Temple's bound with a proved gap for a 12-site piece of the triangular lattice in the Hubbard model

The sites, with one orbital each, lie on a triangular grid:

   1   2   3
 4       5   6   7
       8   9  10
    11  12

The 19 nearest-neighbour bonds are 1–2–3, 5–6–7, 8–9–10, 11–12, 1–4, 2–5, 3–5, 3–6, 5–8, 5–9, 6–9, 6–10, 7–10, 8–11, 8–12 and 9–12. The Hamiltonian is H = −t Σ hᵢⱼ + U Σ nᵢ↑nᵢ↓, where hᵢⱼ = Σσ (c†ᵢσ cⱼσ + h.c.) hops along a bond. Here t = 1 and U = 3, so energies are in units of t.

With six electrons and total spin 1, this finite lattice model has 23,166 multiplets, with energies E₀ ≤ E₁ ≤ …. We bound E₀ from both sides, using only products of the Hamiltonian with vectors.

Bounds are rounded outwards: lower ones (including Temple's ρ) down, and upper ones (the mean energies) up. Differences and percentages come from the printed numbers.

Temple's inequality says that a state with mean energy m and variance σ² gives E₀ ≥ m − σ²/(ρ − m), provided that m < ρ ≤ E₁. It follows from ⟨(H − E₀)(H − ρ)⟩ ≥ 0. A Ritz value for E₁ is an upper bound, so it can't serve as ρ. But the repulsion is positive, so no level Eⱼ falls as U grows, and at U = 0 all are known. The one-electron levels are −3.8324, −2.1622, −1.8228, −1.0071, −0.1413, 0.3545, 0.6174, 1, 1.2502, 1.5404, 2.0593 and 2.1441. Listing their occupations from the lowest up, the free triplets begin:

level | occupations | energy
E₀ | 2211 | −14.8191
E₁ | 2121 | −14.4797
E₂ | 22101 | −13.9533
E₃ | 2112 | −13.6640
E₄ | 21201 | −13.6139
E₅ | 221001 | −13.4575
E₆ | 2210001 | −13.1946
E₇ | 22011 | −13.1376
E₈ | 212001 | −13.1181
E₉ | 2120001 | −12.8552

The free E₁ gives ρ = −14.480, but at U = 3 the best trial state has m = −13.406573, which is above it. So start from E₉ ≥ −12.856 and raise U in steps, with the start and the steps planned from the numerical low spectrum up to the final U. Eⱼ ≥ x means that at most j levels lie below x, so finding i of them in a window under x leaves at most j − i below the window, there and at all larger U. Residuals verify each value to 10⁻⁴ (1.2 s in all, without the planning).

U | known | eigenvalues found below that | conclusion
0.35 | E₉ ≥ −12.856 | −12.8805, −12.9094, −12.9307 | E₆ ≥ −12.931
0.85 | E₆ ≥ −12.931 | −12.9430, −13.0720, −13.1206 | E₃ ≥ −13.121
1.25 | E₃ ≥ −13.121 | −13.1482 | E₂ ≥ −13.149
2.5 | E₂ ≥ −13.149 | −13.1757 | E₁ ≥ −13.176

So ρ = −13.176 is valid at U = 3, whereas such a chain from E₆ or E₇ is estimated to end near −13.43 or −13.41. The trial states are Lanczos vectors grown from the free ground triplet, which has Σ⟨nᵢ↑nᵢ↓⟩ = 0.0157 + 0.0415 + 0.0585 + 0.0024 + 0.0732 + 0.0857 + 0.0200 + 0.0995 + 0.0588 + 0.0345 + 0.0453 + 0.0883 = 0.6234, and so m ≈ −14.8191 + 3×0.6234. The tridiagonal matrix begins with −12.95, −4.27, −0.99, −1.47, −2.87 on its diagonal and 1.92, 2.97, 5.83, 5.48 beside it. Lehmann's bound is Temple's for the vector of the same Krylov space that makes it highest. Widths are shares of the 0.458 that m gains in all.

Lanczos steps | m ≥ E₀ | σ² | ρ − m | Temple | width | Lehmann | width
0 | −12.949 | 3.67 | −0.227 | no bound | – | no bound | –
1 | −13.3532 | 0.375 | 0.1772 | −15.47 | 462% | −15.32 | 429%
2 | −13.385 | 0.0959 | 0.209 | −13.85 | 102% | −13.75 | 80%
3 | −13.396 | 0.0356 | 0.220 | −13.56 | 36% | −13.51 | 25%
4 | −13.4014 | 0.0182 | 0.2254 | −13.483 | 18% | −13.447 | 10%
6 | −13.4047 | 0.00492 | 0.2287 | −13.427 | 4.9% | −13.415 | 2.2%
8 | −13.40572 | 0.00165 | 0.22972 | −13.4130 | 1.6% | −13.4088 | 0.67%
10 | −13.4061 | 0.000974 | 0.2301 | −13.4104 | 0.94% | −13.4074 | 0.28%
12 | −13.40639 | 0.000707 | 0.23039 | −13.4095 | 0.68% | −13.40699 | 0.13%
15 | −13.40654 | 0.000120 | 0.23054 | −13.40707 | 0.12% | −13.40672 | 0.039%
20 | −13.406573 | 0.0000035 | 0.230573 | −13.406589 | 0.0035% | −13.406581 | 0.0017%

Taking E₀ ≈ −13.406573, after two steps the upper bound is off by 0.022 and Temple's by 0.44. The inequality allows the admixed states to sit at ρ, 0.231 above E₀, while their typical excitation energy σ²/(m − E₀) is 0.0959/0.022 ≈ 4.4. The numerical E₁ ≈ −12.988 in place of ρ would narrow Temple's last bracket by a factor of 1.82. Temple's last bound is −13.406589, and Lehmann's best gives −13.406581 ≤ E₀ ≤ −13.406573. This triplet is nondegenerate, with the next at least 0.230573 higher.